How many s, p, d and f electrons does Bi⁴⁷⁺ have?

Bi⁴⁷⁺ (krypton-like bismuth) has 36 electrons and a fixed nucleus, with H = Σᵢ(−½∇ᵢ² − 83/rᵢ) + W (continuum, nonrelativistic, atomic units), where W sums 1/rᵢⱼ over 630 pairs. Let n count the electrons with orbital angular momentum l. Bound ⟨n⟩ in an exact ground state, of energy E.

Bounds are rounded outwards (lower ones down, upper ones up). The gap and percentages come from the printed numbers.

The Hartree–Fock determinant [Ar] 3d¹⁰ 4s² 4p⁶ ¹S gives E ≤ −18559. So for any number t, a lower bound L on H + tn gives, in the ground state, t⟨n⟩ ≥ L − E ≥ L + 18559. Smearing the 36 electrons to Gaussians of width s lowers their repulsion, and their difference from a screening charge (charges q shaped like exp(−r²/a²)) has a positive Coulomb energy. Dropping that square gives Onsager's inequality W ≥ Σᵢu(rᵢ) − D, with u(r) = maxₛ[Σq erf(r/√(a² + s²))/r − 1/(√(2π)s)] and D = ΣΣqq′/√(π(a² + a′²)). That leaves independent electrons, whose lowest levels we add up. At t = 0, (q, a) = (1.6, 0.017), (5.8, 0.049), (17.2, 0.13), (11.3, 0.31) gives D ≤ 3608.93 (the unrounded sum of self-energies near 60.1, 274, 908, 164 and cross terms near 202, 237, 65.7, 810, 236, 652). At a few radii, with one term for each Gaussian and the smeared electron's self-energy last, adding the terms as rounded:

r | best s | u(r) | screened charge 83 − ru
0.01 | 0.012 | 81 + 128 + 148 + 41 − 33 = 365 | 79.4
0.02 | 0.015 | 63 + 122 + 147 + 41 − 27 = 346 | 76.1
0.05 | 0.024 | 31.5 + 93.4 + 140.1 + 40.7 − 16.6 = 289.1 | 68.5
0.1 | 0.038 | 16.0 + 56.7 + 121.0 + 39.5 − 10.5 = 222.7 | 60.7
0.2 | 0.068 | 8.0 + 29.0 + 81.4 + 35.4 − 5.9 = 147.9 | 53.4
0.5 | 0.19 | 3.20 + 11.60 + 34.33 + 21.43 − 2.10 = 68.46 | 48.8
1 | 0.44 | 1.60 + 5.79 + 17.16 + 11.20 − 0.91 = 34.84 | 48.2

Lower bounds on the filled levels of −½∇² − 83/r + u are 1s² −3095.60, 2s² −602.76, 2p⁶ −586.07, 3s² −210.05, 3p⁶ −202.08, 3d¹⁰ −187.09, 4s² −101.53, 4p⁶ −97.91, so E ≥ −15207.14 − 3608.93 ≥ −18817. That gap, 258 or 1.4% of the upper bound's size, gets divided by t, so t can't be small, while a large t distorts the atom.

The term tn shifts every level of one l by t, so t > 0 bounds the count from below and t < 0 from above. Each time the screening is refitted and the levels are refilled. An l that the determinant leaves empty is only lowered. The table has the best t of a round series, and, if that gives information, a smaller and a larger one.

l | t | L | count
s | 70 | −18376 | ≥ 2.6
s | 150 | −17958 | ≥ 4.0
s | 300 | −17358 | ≥ 4.0
s | −30 | −19057 | ≤ 16.6
s | −70 | −19460 | ≤ 12.9
s | −150 | −20573 | ≤ 13.5
p | 50 | −18177 | ≥ 7.6
p | 100 | −17577 | ≥ 9.8
p | 200 | −16885 | ≥ 8.3
p | −70 | −20129 | ≤ 22.5
p | −150 | −21787 | ≤ 21.6
p | −300 | −26320 | ≤ 25.9
d | 50 | −18317 | ≥ 4.8
d | 100 | −17817 | ≥ 7.4
d | 200 | −17719 | ≥ 4.2
d | −70 | −20017 | ≤ 20.9
d | −150 | −21536 | ≤ 19.9
d | −300 | −25392 | ≤ 22.8
f | −50 | −19092 | ≤ 10.7
f | −100 | −19492 | ≤ 9.4
f | −200 | −21273 | ≤ 13.6

With the s levels raised by 150, (q, a) = (1.7, 0.018), (5.4, 0.05), (14.9, 0.12), (13.9, 0.3) gives D ≤ 3511.06 and, per electron, the lower bounds 1s² −2951.78, 2p⁶ −590.23, 2s² −456.67, 3p⁶ −204.62, 3d¹⁰ −189.87, 4p⁶ −98.75, 4d⁴ −92.31, so H + tn ≥ −14446.44 − 3511.06 ≥ −17958. Compared with t = 0, the filling has 4 more in 4d, with 2 fewer in 3s and 2 fewer in 4s. Hence the s count is ≥ (−17958 + 18559)/150 ≥ 4.0.

With the p levels raised by 100, (q, a) = (1.6, 0.017), (6.1, 0.051), (16.7, 0.13), (11.5, 0.3) gives D ≤ 3632.85 and, per electron, the lower bounds 1s² −3095.71, 2s² −601.73, 2p⁶ −485.12, 3s² −209.39, 3d¹⁰ −186.26, 3p⁶ −101.40, 4s² −101.22, 4d⁶ −91.03, so H + tn ≥ −13944.00 − 3632.85 ≥ −17577. Compared with t = 0, the filling has 6 more in 4d, with 6 fewer in 4p. Hence the p count is ≥ (−17577 + 18559)/100 ≥ 9.8.

With the d levels raised by 100, (q, a) = (1.6, 0.017), (5.8, 0.048), (17.4, 0.13), (11.3, 0.31) gives D ≤ 3661.55 and, per electron, the lower bounds 1s² −3091.77, 2s² −600.74, 2p⁶ −583.78, 3s² −208.93, 3p⁶ −200.89, 4s² −100.88, 4p⁶ −97.24, 3d¹⁰ −85.85, so H + tn ≥ −14154.60 − 3661.55 ≥ −17817. The filling is that of t = 0. Hence the d count is ≥ (−17817 + 18559)/100 ≥ 7.4.

Taking the best rows, and that each count lies between 0 and 36:

l | determinant | certified
s | 2 + 2 + 2 + 2 | 4.0 to 12.9
p | 6 + 6 + 6 | 9.8 to 21.6
d | 10 | 7.4 to 19.9
f | 0 | 0.0 to 9.4

The lower bounds account for 21.2 of the 36 electrons, or 59%. The table shows a positive mean count for s, p and d, and leaves that open for f.